Choosing operators to bound the splitting between two spin states: 4 electrons in 6 orbitals of methylmagnesium chloride with its C–Mg bond stretched to 2.90 Å

Methylmagnesium chloride (CH₃ClMg, SMILES C[Mg]Cl), with its C–Mg bond stretched from 2.09 to 2.90 Å. Its heavy atoms lie in the xy plane. Bond lengths in Å: C–H6 1.08. We keep 4 electrons in 6 delocalized RHF/cc-pVDZ orbitals, named by their main parts, and freeze the other 34. Filled in the mean field: 1 = σ(C–H6), 2 = σ(C–Mg). Empty: 3 = p(Mg) − σ*(C–Mg), 4 = pz(Mg), 5 = p(Mg) + σ*(C–Mg), 6 = σ*(C–H6).

Let a_p and b_p remove an up and a down electron from orbital p, and E_pq = a_p†a_q + b_p†b_q. Then H = Σ h_pq E_pq + ½ Σ (pq|rs) (E_pq E_rs − δ_qr E_ps) is defined by these rounded integrals, with h_pq = h_qp and (pq|rs) = (qp|rs) = (rs|pq). Any others are set to zero. That can drop small repulsion integrals, apart from their mean field, which we add to h. With that and the rounding, this H is only a model of the active space. Energies are in millihartree.
h11 = −2025, h22 = −1399, h33 = −814, h44 = −616, h55 = −918, h66 = −1126, h12 = 26, h13 = 68, h15 = −68, h16 = −116, h23 = 210, h25 = −239, h26 = 9, h35 = 253, h36 = −10, h56 = −59
(11|11) = 676, (11|22) = 365, (11|33) = 206, (11|44) = 152, (11|55) = 278, (11|66) = 619, (22|22) = 391, (22|33) = 244, (22|44) = 205, (22|55) = 316, (22|66) = 360, (33|33) = 282, (33|44) = 227, (33|55) = 229, (33|66) = 200, (44|44) = 254, (44|55) = 219, (44|66) = 148, (55|55) = 301, (55|66) = 276, (66|66) = 626
(12|12) = 36, (13|13) = 8, (15|15) = 17, (16|16) = 138, (23|23) = 51, (24|24) = 16, (25|25) = 71, (26|26) = 27, (34|34) = 24, (35|35) = 37, (36|36) = 5, (45|45) = 20, (56|56) = 14
(11|12) = −48, (11|13) = −27, (11|15) = 18, (11|16) = 10, (11|23) = −79, (11|25) = 103, (11|26) = 16, (11|35) = −86, (11|36) = −3, (11|56) = 37, (22|12) = 21, (22|13) = −20, (22|15) = 23, (22|16) = 55, (22|23) = −61, (22|25) = 52, (22|26) = −17, (22|35) = −68, (22|36) = 8, (33|12) = 18, (33|13) = −2, (33|15) = 9, (33|16) = 23, (33|23) = 22, (33|25) = 2, (33|26) = −3, (33|35) = −8, (33|56) = −4, (44|12) = 15, (44|16) = 10, (44|23) = 22, (44|25) = −31, (44|35) = 3, (44|56) = −7, (55|12) = 20, (55|13) = −15, (55|15) = 19, (55|16) = 48, (55|23) = −39, (55|25) = 16, (55|26) = −12, (55|35) = −34, (55|36) = 3, (55|56) = −3, (66|12) = −52, (66|13) = −21, (66|15) = 9, (66|16) = −2, (66|23) = −83, (66|25) = 105, (66|26) = 4, (66|35) = −84, (66|36) = 5, (66|56) = 26
(12|13) = −10, (12|15) = 18, (12|16) = 23, (12|25) = −4, (12|26) = 3, (12|35) = −4, (12|36) = −5, (12|56) = 2, (13|15) = −11, (13|16) = −12, (13|23) = 12, (13|25) = −12, (13|26) = −3, (13|35) = 9, (13|36) = 3, (13|56) = −6, (14|24) = 2, (14|34) = 2, (14|45) = −2, (15|16) = 25, (15|23) = −12, (15|25) = 15, (15|26) = 2, (15|35) = −11, (15|36) = −5, (15|56) = 7, (16|23) = −27, (16|25) = 28, (16|26) = −38, (16|35) = −23, (16|36) = 3, (16|56) = −11, (23|25) = −42, (23|26) = 13, (23|35) = 27, (23|36) = −4, (24|34) = 15, (24|45) = −15, (25|26) = −11, (25|35) = −35, (25|36) = 2, (25|56) = 5, (26|35) = 5, (26|36) = −9, (26|56) = 16, (34|45) = −8, (35|36) = −2, (35|56) = −4, (36|56) = −7, (45|46) = −2

Let E₁ be the lowest energy of this finite-basis H for 4 electrons with total spin 0 (sector 1), and E₂ that for 4 electrons with total spin 1 (sector 2), in the same orbitals. To bound E₂ − E₁ we need both energies from both sides. ⟨H⟩ is linear in the moments γ_pq = ⟨E_pq⟩ and Γ(pq|rs) = ⟨E_pq E_rs⟩ − δ_qr γ_ps, the spin-free one- and two-electron reduced density matrices (RDMs). As H is real, we can take the state to be real, with γ_pq = γ_qp and Γ(pq|rs) = Γ(rs|pq) = Γ(qp|sr). Minimizing ⟨H⟩ over all values of the moments that meet a chosen set of necessary conditions is a semidefinite program, and gives a lower bound (the variational 2-RDM method, or bootstrap).

Our operators are the excitations E_pq, the triplet excitations M_pq = √6 b_p†a_q, the singlet pairs S_pq = b_q a_p + b_p a_q, the triplet pairs T_pq = √6 a_q a_p, the hole pairs S† and T†, and c_p = √2 a_p and c†. The square roots only clear fractions. Averaging a state over all directions of its spin leaves γ and Γ unchanged, so we always do so, for trial states too. Then γ and Γ determine the averages of our operators' products. Normal ordering gives
⟨E_pq†E_rs⟩ = δ_pr γ_qs + Γ(qp|rs)
⟨M_pq†M_rs⟩ = 3δ_pr γ_qs − Γ(qp|rs) − 2Γ(qs|rp)
⟨S_pq†S_rs⟩ = Γ(pr|qs) + Γ(ps|qr)
⟨T_pq†T_rs⟩ = Γ(pr|qs) − Γ(ps|qr)
For holes, add 2δ_pq w_rs + 2δ_rs w_pq − δ_ps w_rq − δ_rq w_ps to each Γ(pq|rs), where w = δ − γ.

The N-representability conditions that we impose are:
- Sum rules, two for the number of electrons and one for the total spin: in sector 1, Σ γ_pp = 4, Σ_r Γ(pq|rr) = 3γ_pq and Σ_r Γ(pr|rq) = 0, and in sector 2, Σ γ_pp = 4, Σ_r Γ(pq|rr) = 3γ_pq and Σ Γ(pq|qp) = −4.
- Box bounds: 0 ≤ γ_pp ≤ 2, 0 ≤ Γ(pp|qq) ≤ 4, and any other γ is within ±1 and Γ within ±2.
- ⟨A†A⟩ ≥ 0 for each single operator A above.
- The square O†O has ⟨O†O⟩ ≥ 0 for every real combination O of the operators in a chosen basis, so that their moment matrix ⟨A†B⟩ is positive semidefinite. It has a block for each type of operator, and the constant 1 counts as type E. Complete blocks give the P (S, T), Q (S†, T†) and G (E, M) conditions.

This H is small enough to diagonalize, so we do that first. To make a trial state for each sector, we take the main kets of its exact lowest state, and optimize and round their amplitudes. Each trial state, which we don't normalize, gives an upper bound. In its kets, pq creates the singlet pair a_p†b_q† + a_q†b_p†, pp creates a_p†b_p†, and a lone p creates a_p†.
ψ₁ = 500|11 22⟩ − 69|11 33⟩ − 62|11 55⟩ + 56|11 35⟩ − 39|22 66⟩ + 21|11 23⟩ − 13|12 66⟩ + 9|12 33⟩ − 9|12 35⟩ + 9|12 55⟩ − 9|22 56⟩ − 8|11 36⟩ − 8|11 66⟩ − 7|11 44⟩ − 6|22 55⟩ + 6|33 66⟩ − 6|35 66⟩ + 6|55 66⟩ + 5|11 56⟩ + 5|16 23⟩ + 5|22 36⟩ − 4|12 36⟩ − 4|16 25⟩ + 4|22 35⟩ + 3|12 56⟩ − 3|22 33⟩ − 2|23 66⟩
Its energy is U₁ ≈ −4438.348, and its correlation energy, counted from its first ket, is 45. The orbitals hold 1.98, 1.88, 0.07, 0.00, 0.06 and 0.02 electrons, each rounded separately.

ψ₂ = 200|11 2 3⟩ − 91|11 2 5⟩ − 25|11 3 5⟩ − 16|66 2 3⟩ + 10|22 1 3⟩ + 8|66 2 5⟩ − 7|22 1 5⟩ + 5|11 3 6⟩ − 5|66 1 3⟩ + 4|11 2 6⟩ + 4|12 3 6⟩ − 4|22 3 6⟩ + 3|15 2 3⟩ − 3|22 1 6⟩ − 3|33 1 2⟩ + 3|56 1 2⟩ − 3|56 2 3⟩ − 2|22 3 5⟩ + 2|22 5 6⟩ + 2|23 1 6⟩ − 2|33 2 6⟩ − 2|55 2 6⟩ + 2|66 1 5⟩ + 2|66 3 5⟩ − |55 2 3⟩ + |56 1 3⟩
Its energy is U₂ ≈ −4353.572, and its correlation energy, counted from the determinant of its most occupied natural orbitals, is 14.7. The orbitals hold 1.98, 0.99, 0.83, 0.00, 0.18 and 0.02 electrons. We also solve each sector with complete blocks beforehand, and use those bounds and the exact energies to decide when to stop.

Each sector's gap is its U minus its lower bound, a gain is a rise of that bound, and the window on E₂ − E₁ is the sum of the two gaps. We use one basis for both sectors. We start from 93 operators, and add 8 by a quick search in sector 1 that, after each solve, takes the candidate with the highest estimated gain per operator. That gives this basis:
Complete blocks: c, c†
Block E: all but E13, E14, E24, E31, E32, E36, E41, E42, E46, E53, E54 and E64
Block M: all but M14, M23, M24, M31, M32, M35, M36, M41, M42, M45, M46, M53, M54, M63 and M64
Block S: all but S13, S14, S35, S36, S45 and S46
Block S†: all but S13†, S14†, S23†, S24†, S35†, S36†, S45† and S46†
Block T: T12, T14, T15, T16, T25, T26, T34, T56
Block T†: T12†, T15†, T16†, T25†, T26†, T34†, T56†
The bounds are then −4527.6 and −4485.8.

At each step we look for single operators or groups of up to three that would rule out either sector's minimizer, and shortlist them by cheap estimates that use the trial states. We try each candidate by solving both sectors again, and keep the one that narrows the window most per operator. Those that we show or work through are picked afterwards: the winner, the best for each sector alone, and a sample that favours the better ones. We give each with the lowest eigenvalue that its block would have at each sector's minimizer. It can gain only where that is negative. Choices are made before rounding, and ties or very near ties are broken arbitrarily. Gains, losses and computed bounds follow from the rounded gaps, so a very small gain or loss shows as zero. Moments, matrix entries, weights and other diagnostics are each rounded from unrounded values, so they can disagree in the last digits, or show as zero when small. Numbers are computed in floating point unless they are called proved. Proved bounds are rounded outwards, and their differences come from the printed numbers. By the minimizer we mean the optimal moments, taken near their analytic centre if they aren't unique.

The dual solution is a certificate: it writes ⟨H⟩ as the bound plus nonnegative terms, such as weighted squares. A term's slack is its value in ψ, so the slacks add up to the gap and show where the bound, or ψ, falls short. In a tight certificate, an operator's square can therefore have a large weight only if the operator nearly annihilates ψ. A certificate's split into squares isn't unique, so squares that we quote in different places can come from different splits.

Step 1. The gaps are 89.3 and 132.2. We try 22 candidates, and show 8.
Sector 1. Terms with most slack, taking at most one from each block: the square of E66 − 0.96 E23 + 0.9 E11 − 2.99 + … with weight 87 has 39; the square of M13 + 0.13 M66 + 0.13 M52 + 0.12 M11 + … with weight 92 has 9; 4.0(2 + Γ(14|34)) has 8.
The minimizer in sector 1 has Γ(13|25) = 1.57 (0.03 in ψ₁; coefficient −24 in ⟨H⟩, counting every term with this moment), Γ(23|25) = 0.74 (0.21 in ψ₁; coefficient −84 in ⟨H⟩), Γ(11|22) = 3.15, Γ(12|21) = −1.57, Γ(12|22) = 0.02, Γ(15|23) = −0.45, Γ(22|22) = 1.35, Γ(33|55) = 0.01 and Γ(35|53) = 0.01. For O = S35 − 0.4 S12 − 0.4 S22,
⟨O†O⟩ = [Γ(33|55) + Γ(35|53)] + 0.16[Γ(11|22) + Γ(12|21)] + 0.32Γ(22|22) − 0.8[Γ(13|25) + Γ(15|23)] − 1.6Γ(23|25) + 0.64Γ(12|22) = 0.02 + 0.25 + 0.43 − 0.90 − 1.18 + 0.01 = −1.37, against 0.56 in ψ₁.
add | eigenvalue in sector 1 | in sector 2 | gain in sector 1 | in sector 2
E14 | −1.8 | −1.7 | 7.9 | 7.9
E41 | −1.3 | −1.3 | 7.9 | 7.3
E54 | −0.019 | −0.92 | 0.0 | 13.8
M32 | −2.2 | −1.6 | 40.8 | 18.1
S13 | −3.9 | −3.8 | 17.1 | 23.8
S35 | −1.2 | −1.0 | 38.0 | 38.5
S13† | −2.6 | −2.6 | 16.8 | 22.5
T45 | −0.022 | −0.91 | 0.0 | 13.7
We keep S35, which takes a singlet pair from p(Mg) − σ*(C–Mg) and p(Mg) + σ*(C–Mg). To see why S35 and S15 go together, note that S35|15 2 3⟩ = S15|11 2 5⟩. These kets have amplitudes 3 and −91 in ψ₂, so they cancel in S35 + 0.033 S15. Its square averages to 0.00025 in ψ₂, against 0.00040 for S35 alone. The new certificate in sector 2 has S35 in the square of S35 + 0.58 S25 + 0.4 S23 − 0.25 S22 + …, with weight 55, and its cross terms with S35 supply 44 of the coefficient 54 of Γ(23|35) in ⟨H⟩.

Step 2. The gaps are 51.3 and 93.7. We try 20 candidates, and show 8.
Sector 2. Terms with most slack: the square of E11 − 0.79 E35 + 0.7 E55 − 3.16 + … with weight 58 has 26; the square of M13 + 0.5 M12 + 0.45 M15 − 0.28 M33 + … with weight 30 has 11.
Sector 2. The off-diagonal moments that lower the minimizer's energy most, relative to ψ₂, are γ23 = −0.05 (0.05 in ψ₂; coefficient 420 in ⟨H⟩), γ35 = −0.44 (−0.37 in ψ₂; coefficient 506 in ⟨H⟩), Γ(13|66) = 0.35 (0.00 in ψ₂; coefficient −42 in ⟨H⟩) and Γ(13|25) = 0.60 (0.00 in ψ₂; coefficient −24 in ⟨H⟩).
The minimizer in sector 2 has Γ(14|34) = −2 (0.00 in ψ₂; coefficient 4 in ⟨H⟩), Γ(11|33) = 1.53, Γ(13|31) = −0.82 and Γ(44|44) = 0.00. For O = S44 + 0.9 S13,
⟨O†O⟩ = 2Γ(44|44) + 0.81[Γ(11|33) + Γ(13|31)] + 3.6Γ(14|34) = 0.00 + 0.58 − 7.20 = −6.62, against 0.66 in ψ₂.
add | eigenvalue 1 | eigenvalue 2 | gain 1 | gain 2
E54 | −0.026 | −0.85 | 0.0 | 12.8
M14 | −5.7 | −4.9 | 8.5 | 8.5
M36 | −0.60 | −1.3 | 4.3 | 25.5
M53 | −1.0 | −1.8 | 8.8 | 34.5
M63 | −0.69 | −0.95 | 7.4 | 18.8
S13 | −4.0 | −3.8 | 20.4 | 25.8
S13† | −2.6 | −2.6 | 17.7 | 21.0
S35† | −0.12 | −0.32 | 2.9 | 4.1
We keep S13, which takes a singlet pair from σ(C–H6) and p(Mg) − σ*(C–Mg). The operator S13 + 2.2 S15 takes an electron from the combination of orbitals φ3 + 2.2φ5 (where φ_p is orbital p), which holds only 0.014 electrons. So its square averages to only 0.077 in ψ₂, against 0.82 for S13 alone. The new certificate in sector 2 has S13 in the square of S16 − 0.41 S35 − 0.4 S13 − 0.39 S15 + …, with weight 52.

Step 3. The gaps are 30.9 and 67.9. We try 26 candidates, and show 9.
The minimizer in sector 2 has Γ(34|45) = 0.85 (0.00 in ψ₂; coefficient −16 in ⟨H⟩), γ44 = 0.05, γ55 = 0.24, Γ(33|55) = 0.05, Γ(35|44) = −0.01, Γ(35|53) = 0.05 and Γ(44|44) = 0.00. For O = M44 + 0.9 M35,
⟨O†O⟩ = [3γ44 − 3Γ(44|44)] + 0.81[3γ55 − 2Γ(33|55) − Γ(35|53)] − 1.8[2Γ(34|45) + Γ(35|44)] = 0.15 + 0.46 − 3.04 = −2.43, against 0.43 in ψ₂.
add | eigenvalue 1 | eigenvalue 2 | gain 1 | gain 2
E13 | −0.39 | −0.46 | 6.1 | 14.0
E31, E32 | −0.41 | −0.44 | 22.5 | 21.3
E32 | −0.24 | −0.30 | 18.9 | 11.6
M35 | −0.16 | −2.1 | 1.9 | 32.4
M63 | −0.43 | −0.68 | 1.1 | 12.0
T23 | −0.18 | −0.090 | 1.4 | 2.1
T13†, T35†, T36† | −0.22 | −0.0035 | 1.7 | 0.0
T23†, T35†, T36† | −0.22 | −0.014 | 1.3 | 0.0
T36† | −0.19 | 0.048 | 1.0 | 0.0
We keep M35, which moves an electron from p(Mg) + σ*(C–Mg) to p(Mg) − σ*(C–Mg) and flips its spin. The operator M35 + 0.5 M33 takes an electron from the combination of orbitals φ5 + 0.5φ3, which holds only 0.015 electrons. So its square averages to only 0.044 in ψ₂, against 0.54 for M35 alone. The new certificate in sector 2 has M35 in the square of M66 + 0.86 M35 − 0.51 M13 + 0.3 M33 + 0.3 M44 + …, with weight 16, and its cross terms with M35 supply all of the coefficient −16 of Γ(34|45) in ⟨H⟩.

Step 4. The gaps are 28.99 and 35.5. We try 25 candidates, and show 7.
Sector 1. Terms with most slack: the square of E66 + 0.93 E11 − 0.78 E23 − 3.06 + … with weight 115 has 15; the square of S35 − 0.87 S33 − 0.35 S22 − 0.31 S23 + … with weight 41 has 3.1.
Sector 1. Off the diagonal, the energy is lowered most by γ23 = 0.01 (0.07 in ψ₁; coefficient 420 in ⟨H⟩), Γ(16|23) = 0.47 (0.05 in ψ₁; coefficient −54 in ⟨H⟩), Γ(11|25) = −0.05 (0.02 in ψ₁; coefficient 206 in ⟨H⟩) and γ35 = −0.084 (−0.059 in ψ₁; coefficient 506 in ⟨H⟩).
The minimizer in sector 1 has Γ(16|23) = 0.47 (0.05 in ψ₁; coefficient −54 in ⟨H⟩), Γ(23|26) = −0.31 (−0.03 in ψ₁; coefficient 26 in ⟨H⟩), γ22 = 1.75, γ66 = 0.02, Γ(16|61) = 0.00, Γ(16|62) = 0.00, Γ(23|32) = 0.04 and Γ(26|62) = −0.01. For O = E16 − 0.7 E26 − 0.4 E32,
⟨O†O⟩ = [γ66 + Γ(16|61)] + 0.49[γ66 + Γ(26|62)] + 0.16[γ22 + Γ(23|32)] − 1.4Γ(16|62) − 0.8Γ(16|23) + 0.56Γ(23|26) = 0.02 + 0.00 + 0.29 + 0.00 − 0.38 − 0.17 = −0.24, against 0.27 in ψ₁.
add | eigenvalue 1 | eigenvalue 2 | gain 1 | gain 2
E32 | −0.22 | −0.28 | 17.80 | 11.6
E36 | −0.084 | −0.51 | 1.18 | 6.2
E53 | −0.023 | −0.083 | 0.64 | 3.7
M32 | −0.38 | −0.58 | 6.58 | 6.0
S23† | −0.032 | −0.14 | 0.49 | 2.4
T23 | −0.17 | −0.047 | 0.73 | 0.2
T36 | −0.19 | −0.52 | 1.69 | 4.7
We keep E32, which moves an electron from σ(C–Mg) to p(Mg) − σ*(C–Mg).

Step 5. The gaps are 11.19 and 23.90. We try 25 candidates, and show 9.
Sector 1. Terms with most slack: the square of M13 + 0.39 M11 − 0.32 M16 + 0.31 M22 + … with weight 44 has 2.3; the square of S35 − 0.42 S33 − 0.24 S16 + 0.22 S13 + … with weight 71 has 1.6.
Sector 2. Slack in each block or other part of the certificate, leaving out any that rounds to zero: single operators 1.7, E 7.4, M 7.7, S 5.6, S† 1.3, T 0.2.
Sector 2. Terms with most slack: the square of M13 + 0.34 M15 − 0.29 M44 + 0.14 M12 + … with weight 41 has 4.3; the square of S35 + 0.69 S23 − 0.55 S56 + 0.4 S13 + … with weight 36 has 3.8; the square of E16 + 0.91 E65 + 0.8 E11 − 2.28 + … with weight 40 has 3.4.
The minimizer in sector 1 has Γ(34|46) = −0.116 (0.00 in ψ₁; coefficient 0 in ⟨H⟩), γ33 = 0.08, γ44 = 0.007, Γ(33|66) = 0.02, Γ(36|44) = −0.01, Γ(36|63) = −0.01 and Γ(44|44) = 0.001. For O = M44 − 0.7 M63,
⟨O†O⟩ = [3γ44 − 3Γ(44|44)] + 0.49[3γ33 − 2Γ(33|66) − Γ(36|63)] + 1.4[2Γ(34|46) + Γ(36|44)] = 0.02 + 0.10 − 0.34 = −0.22, against 0.10 in ψ₁.
add | eigenvalue 1 | eigenvalue 2 | gain 1 | gain 2
E13 | −0.14 | −0.28 | 4.17 | 9.75
E36 | −0.039 | −0.48 | 1.18 | 5.49
E53 | −0.024 | −0.046 | 0.99 | 2.26
M32 | −0.19 | −0.46 | 3.88 | 5.26
M36 | −0.25 | −0.50 | 0.54 | 4.49
M63 | −0.22 | −0.16 | 0.43 | 0.71
S36 | −0.13 | −0.56 | 2.91 | 9.09
S35† | −0.067 | −0.11 | 1.91 | 2.24
S36† | −0.095 | −0.25 | 2.24 | 4.80
We keep E13, which moves an electron from p(Mg) − σ*(C–Mg) to σ(C–H6). Since E13 puts an electron into the nearly full σ(C–H6), it nearly annihilates ψ₂, and its square averages to only 0.0073 there. The new certificate in sector 2 has E13 in the square of E13 − 0.3 E11 − 0.29 E55 + 1.03 + …, with weight 92, and its cross terms with E13 supply all of the coefficient 136 of γ13 in ⟨H⟩.

Step 6. The gaps are 7.02 and 14.15. We try 21 candidates, and show 7.
Sector 2. Slack by part: single operators 0.5, E 8.3, M 2.2, S 2.5, S† 0.4, T 0.3.
Sector 2. Terms with most slack: the square of E13 − 0.48 E15 − 0.45 E12 + 1.22 + … with weight 63 has 3.7; the square of S66 + 0.89 S56 − 0.86 S35 − 0.7 S23 + … with weight 28 has 1.4; the square of M66 + 0.87 M44 + 0.25 M35 + 0.23 M25 + … with weight 28 has 0.9.
The minimizer in sector 2 has Γ(26|63) = 0.43 (0.00 in ψ₂; coefficient −18 in ⟨H⟩), Γ(22|66) = 0.02, Γ(23|66) = 0.00, Γ(26|62) = −0.02, Γ(33|66) = 0.03 and Γ(36|63) = −0.03. For O = S26 − S36,
⟨O†O⟩ = [Γ(22|66) + Γ(26|62)] + [Γ(33|66) + Γ(36|63)] − 2[Γ(23|66) + Γ(26|63)] = 0.00 + 0.00 − 0.86 = −0.86, against 0.013 in ψ₂.
add | eigenvalue 1 | eigenvalue 2 | gain 1 | gain 2
E31 | −0.015 | −0.033 | 1.65 | 2.77
M31 | −0.036 | −0.083 | 1.08 | 1.41
M36 | −0.035 | −0.39 | 0.28 | 3.77
S36 | −0.063 | −0.45 | 1.82 | 6.06
S23† | −0.010 | −0.083 | 0.10 | 0.92
S23†, S35†, S36† | −0.053 | −0.20 | 2.36 | 3.54
T13† | −0.029 | −0.035 | 0.85 | 0.59
We keep S36, which takes a singlet pair from p(Mg) − σ*(C–Mg) and σ*(C–H6). Since S36 takes an electron from the nearly empty σ*(C–H6), it nearly annihilates ψ₂, and its square averages to only 0.0061 there. The new certificate in sector 2 has S36 in the square of S36 + 0.37 S15 − 0.25 S56 − 0.12 S26 + …, with weight 74, and its cross terms with S36 supply −18 of the coefficient −18 of Γ(26|63) in ⟨H⟩.

Step 7. The gaps are 5.20 and 8.09. We try 21 candidates, and show 9.
Sector 1. Terms with most slack: the square of E16 + 0.71 E11 + 0.7 E66 − 2.63 + … with weight 100 has 0.9; the square of S35 + 0.99 S36 − 0.33 S56 − 0.17 S55 + … with weight 41 has 0.7; the square of M16 − 0.89 M55 − 0.66 M22 − 0.63 M11 + … with weight 20 has 0.5.
Sector 1. Off the diagonal, the energy is lowered most by γ23 = 0.057 (0.068 in ψ₁; coefficient 420 in ⟨H⟩), γ13 = −0.023 (−0.001 in ψ₁; coefficient 136 in ⟨H⟩) and Γ(16|16) = −0.176 (−0.156 in ψ₁; coefficient 138 in ⟨H⟩).
The minimizer in sector 1 has Γ(22|36) = −0.016 (−0.004 in ψ₁; coefficient 16 in ⟨H⟩), Γ(23|62) = 0.013 (0.004 in ψ₁; coefficient 26 in ⟨H⟩), Γ(22|66) = 0.009 (0.028 in ψ₁), Γ(22|33) = 0.010, Γ(23|32) = 0.001 and Γ(26|62) = −0.007. For O = T23 + 0.9 T26,
⟨O†O⟩ = [Γ(22|33) − Γ(23|32)] + 0.81[Γ(22|66) − Γ(26|62)] + 1.8[Γ(22|36) − Γ(23|62)] = 0.009 + 0.013 − 0.052 = −0.030, against 0.026 in ψ₁.
add | eigenvalue 1 | eigenvalue 2 | gain 1 | gain 2
E14, E54 | −0.0020 | −0.0061 | 0.02 | 0.13
E31 | −0.0088 | −0.021 | 1.18 | 2.11
E36 | −0.013 | −0.012 | 1.01 | 0.51
E53 | −0.0070 | −0.0067 | 0.32 | 0.18
M23, M31, M32 | −0.057 | −0.073 | 1.53 | 2.28
M32 | −0.035 | −0.0042 | 0.77 | 0.08
S14 | −0.00015 | −0.0036 | 0.00 | 0.14
S35† | −0.038 | −0.11 | 0.66 | 0.86
T23 | −0.021 | −0.000004 | 0.27 | 0.00
We keep E31, which moves an electron from σ(C–H6) to p(Mg) − σ*(C–Mg).

Step 8. The gaps are 4.02 and 5.98. We try 26 candidates, and show 7.
The minimizer in sector 2 has Γ(12|13) = 0.03 (0.00 in ψ₂; coefficient −20 in ⟨H⟩). For A = S11†, B = S23† and C = S25†,
⟨A†A⟩ = 4 − 4γ11 + 2Γ(11|11) = 0.05
⟨A†B⟩ = 2Γ(12|13) = 0.065, ⟨B†B⟩ = 2 − γ22 − γ33 + Γ(22|33) + Γ(23|32) = 0.20
⟨A†C⟩ = 2Γ(12|15) = −0.06, ⟨B†C⟩ = −γ35 + Γ(22|35) + Γ(23|52) = 0.36, ⟨C†C⟩ = 2 − γ22 − γ55 + Γ(22|55) + Γ(25|52) = 0.82
So O = A − B + 0.5C has ⟨O†O⟩ = −0.10, against 0.047 in ψ₂.
add | eigenvalue 1 | eigenvalue 2 | gain 1 | gain 2
E14 | 0 | −0.0044 | 0.00 | 0.06
M23 | −0.024 | −0.077 | 0.49 | 0.81
M31 | −0.0049 | −0.0063 | 0.12 | 0.20
M32 | −0.037 | −0.0035 | 0.83 | 0.06
S45 | −0.0087 | −0.053 | 0.29 | 0.91
S13† | −0.0040 | −0.0057 | 0.05 | 0.04
S23† | −0.026 | −0.069 | 0.19 | 0.81
We keep M23, which moves an electron from p(Mg) − σ*(C–Mg) to σ(C–Mg) and flips its spin. The operator M23 + 2.2 M25 takes an electron from the combination of orbitals φ3 + 2.2φ5, which holds only 0.014 electrons. So its square averages to only 0.23 in ψ₂, against 1.7 for M23 alone. The new certificate in sector 2 has M23 in the square of M44 + 0.52 M15 + 0.52 M16 + 0.4 M25 + 0.2 M23 + …, with weight 17, and its cross terms with M23 supply −7.2 of the coefficient −8 of Γ(12|35) in ⟨H⟩.

Step 9. The gaps are 3.53 and 5.17. We try 23 candidates, and show 9.
Sector 1. Terms with most slack: the square of E12 − 0.38 E56 + 0.33 E55 − 0.97 + … with weight 61 has 0.8; the square of M16 − 0.45 M55 + 0.32 M35 − 0.29 M26 + … with weight 42 has 0.30.
Sector 2. Terms with most slack: the square of E16 + 0.96 E12 + 0.9 E15 − 1.13 + … with weight 48 has 1.5; the square of S36 + 0.87 S15 − 0.62 S56 − 0.59 S26 + … with weight 36 has 0.7.
The minimizer in sector 1 has Γ(34|46) = −0.004 (0.000 in ψ₁; coefficient 0 in ⟨H⟩) and Γ(33|66) = 0.017 (0.003 in ψ₁). For A = M44, B = M36 and C = M56,
⟨A†A⟩ = 3γ44 − 3Γ(44|44) = 0.0009
⟨A†B⟩ = −2Γ(34|46) − Γ(36|44) = 0.0085, ⟨B†B⟩ = 3γ66 − 2Γ(33|66) − Γ(36|63) = 0.034
⟨A†C⟩ = −Γ(44|56) − 2Γ(45|64) = 0.000, ⟨B†C⟩ = −2Γ(35|66) − Γ(36|65) = 0.019, ⟨C†C⟩ = 3γ66 − 2Γ(55|66) − Γ(56|65) = 0.04
So O = A − 0.3B + 0.1C has ⟨O†O⟩ = −0.0019, against 0.0046 in ψ₁.
add | eigenvalue 1 | eigenvalue 2 | gain 1 | gain 2
E36 | −0.0073 | −0.0079 | 0.40 | 0.12
M32 | −0.045 | −0.0046 | 0.52 | 0.10
M36 | −0.0086 | −0.0019 | 0.08 | 0.01
S23† | −0.025 | −0.070 | 0.19 | 0.69
S23†, S35† | −0.041 | −0.11 | 0.72 | 1.17
S36† | −0.00054 | −0.00073 | 0.01 | 0.02
T23, T35 | −0.011 | −0.014 | 0.14 | 0.18
T36 | −0.0012 | −0.00078 | 0.00 | 0.02
T13† | −0.0034 | 0.0003 | 0.03 | 0.00
We keep S23† and S35†.

Step 10. The gaps are 2.813 and 4.00. We try 20 candidates, and show 9.
The minimizer in sector 1 has Γ(34|46) = −0.005 (0.000 in ψ₁; coefficient 0 in ⟨H⟩) and Γ(44|44) = 0.0011 (0.0004 in ψ₁). For A = M44, B = M63 and C = M65,
⟨A†A⟩ = 3γ44 − 3Γ(44|44) = 0.0012
⟨A†B⟩ = −2Γ(34|46) − Γ(36|44) = 0.0101, ⟨B†B⟩ = 3γ33 − 2Γ(33|66) − Γ(36|63) = 0.178
⟨A†C⟩ = −Γ(44|56) − 2Γ(45|64) = 0.0004, ⟨B†C⟩ = 3γ35 − 2Γ(35|66) − Γ(36|65) = −0.151, ⟨C†C⟩ = 3γ55 − 2Γ(55|66) − Γ(56|65) = 0.154
So O = A − 0.3B − 0.3C has ⟨O†O⟩ = −0.0024, against 0.0013 in ψ₁.
add | eigenvalue 1 | eigenvalue 2 | gain 1 | gain 2
E14 | −0.00013 | −0.0015 | 0.001 | 0.01
E53 | −0.0058 | −0.011 | 0.129 | 0.25
M32 | −0.042 | −0.0041 | 0.519 | 0.08
M32, M53, M63 | −0.042 | −0.014 | 0.625 | 0.33
M53 | −0.011 | −0.0063 | 0.171 | 0.12
M54 | −0.0036 | 0 | 0.039 | 0.00
M63 | −0.0070 | −0.0084 | 0.085 | 0.11
S36† | −0.0029 | −0.0020 | 0.032 | 0.03
T45 | −0.0086 | −0.010 | 0.225 | 0.13
We keep M32, which moves an electron from σ(C–Mg) to p(Mg) − σ*(C–Mg) and flips its spin. Note that M23|11 33⟩ = −M32|11 22⟩. These kets have amplitudes −69 and 500 in ψ₁, so they cancel in M23 − 0.14 M32. Its square averages to 0.076 in ψ₁, against 0.18 for M23 alone.

Step 11. The gaps are 2.294 and 3.92. We try 19 candidates, and show 9.
Sector 1. Slack by part: E 1.22, M 0.44, S 0.35, S† 0.08, T 0.20.
The minimizer in sector 2 has Γ(16|35) = 0.042 (0.013 in ψ₂; coefficient −46 in ⟨H⟩) and Γ(11|55) = 0.346 (0.361 in ψ₂). For A = T56, B = T15, C = T13 and D = T12,
⟨A†A⟩ = Γ(55|66) − Γ(56|65) = 0.0100
⟨A†B⟩ = Γ(15|56) − Γ(16|55) = −0.0057, ⟨B†B⟩ = Γ(11|55) − Γ(15|51) = 0.518
⟨A†C⟩ = Γ(15|36) − Γ(16|35) = −0.0331, ⟨B†C⟩ = Γ(11|35) − Γ(13|51) = −1.050, ⟨C†C⟩ = Γ(11|33) − Γ(13|31) = 2.452
⟨A†D⟩ = Γ(15|26) − Γ(16|25) = 0.004, ⟨B†D⟩ = Γ(11|25) − Γ(12|51) = 0.306, ⟨C†D⟩ = Γ(11|23) − Γ(12|31) = 0.140, ⟨D†D⟩ = Γ(11|22) − Γ(12|21) = 2.96
So O = A + 0.7B + 0.3C − 0.1D has ⟨O†O⟩ = −0.0068, against 0.0039 in ψ₂.
add | eigenvalue 1 | eigenvalue 2 | gain 1 | gain 2
E36 | −0.0051 | −0.0077 | 0.343 | 0.17
E53 | −0.0063 | −0.012 | 0.110 | 0.27
M54 | −0.0029 | 0 | 0.041 | 0.00
M63 | −0.0054 | −0.012 | 0.082 | 0.17
S36† | −0.0040 | −0.0020 | 0.059 | 0.03
T13 | −0.0013 | −0.0056 | 0.005 | 0.03
T23 | −0.0094 | −0.0010 | 0.108 | 0.02
T35 | −0.0012 | −0.0024 | 0.002 | 0.00
T36 | −0.0018 | −0.0015 | 0.008 | 0.01
We keep E36, which moves an electron from σ*(C–H6) to p(Mg) − σ*(C–Mg).

Step 12. The gaps are 1.951 and 3.75. We try 22 candidates, and show 6.
The minimizer in sector 2 has Γ(16|35) = 0.05 (0.01 in ψ₂; coefficient −46 in ⟨H⟩). For A = E23, B = E16, C = E53 and D = E61,
⟨A†A⟩ = γ33 + Γ(23|32) = 0.0131
⟨A†B⟩ = Γ(16|32) = −0.0011, ⟨B†B⟩ = γ66 + Γ(16|61) = 0.0209
⟨A†C⟩ = Γ(23|35) = −0.106, ⟨B†C⟩ = Γ(16|35) = 0.049, ⟨C†C⟩ = γ33 + Γ(35|53) = 0.82
⟨A†D⟩ = Γ(16|23) = −0.007, ⟨B†D⟩ = Γ(16|16) = −0.181, ⟨C†D⟩ = Γ(16|53) = −0.02, ⟨D†D⟩ = γ11 + Γ(16|61) = 1.97
So O = A − 0.8B + 0.2C − 0.06D has ⟨O†O⟩ = −0.0060, against 0.0056 in ψ₂.
add | eigenvalue 1 | eigenvalue 2 | gain 1 | gain 2
E14 | 0 | −0.0014 | 0.000 | 0.01
E53 | −0.0055 | −0.015 | 0.100 | 0.39
M31 | −0.0041 | −0.0033 | 0.094 | 0.14
M54 | −0.0032 | 0 | 0.051 | 0.00
S45 | −0.0013 | −0.0042 | 0.060 | 0.08
T45 | −0.0049 | −0.0089 | 0.164 | 0.13
We keep E53, which moves an electron from p(Mg) − σ*(C–Mg) to p(Mg) + σ*(C–Mg).

With 13 operators added, the gaps are 1.851 and 3.36. We stop here, because little is left to gain in this way. Complete blocks would leave 1.436 and 2.975. This is what each of the earlier choices is now worth:
operators | loss in sector 1 if removed | in sector 2
S35 | 0.346 | 0.30
S13 | 8.01 | 8.18
M35 | 0.087 | 12.61
E32 | 11.71 | 4.63
E13 | 0.724 | 1.74
S36 | 0.375 | 0.38
E31 | 0.680 | 0.87
M23 | 0.073 | 0.81
S23†, S35† | 0.605 | 0.98
M32 | 0.551 | 0.16
E36 | 0.333 | 0.29

The sum-of-squares certificate for the conditions that we chose, rounded to rational numbers and verified in exact arithmetic, proves E₁ ≥ −4440.200. These are some of its main squares:
weight | operator | slack
367 | E16 − 0.28 E26 + 0.14 E15 − 0.47 + … | 0.21
310 | E66 + 0.96 E11 + 0.29 E25 − 2.47 + … | 0.25
94 | M66 + 0.78 M11 + 0.71 M55 + 0.61 M33 + … | 0.08
83 | M16 − 0.35 M55 − 0.3 M26 − 0.29 M33 + … | 0.16

The sum-of-squares certificate for the conditions that we chose, rounded to rational numbers and verified in exact arithmetic, proves E₂ ≥ −4356.94. These are some of its main squares:
weight | operator | slack
309 | E16 + 0.17 E15 − 0.17 E35 − 0.19 + … | 0.44
293 | E66 + E11 + 0.36 E25 − 2.66 + … | 0.13
107 | M16 − 0.19 M26 + 0.12 M12 − 0.12 M13 + … | 0.44
30 | S22† + 0.36 S25† + 0.26 S16† + 0.24 S11† + … | 0.07

With the trial states, we have proved −4440.20 ≤ E₁ ≤ −4438.34 and −4356.94 ≤ E₂ ≤ −4353.57, and so 81.40 ≤ E₂ − E₁ ≤ 86.63. In particular, sector 1 is the lower. This holds for this rounded H, and is not a bound for the real molecule. Our earlier diagonalization gave E₂ − E₁ ≈ 84.55.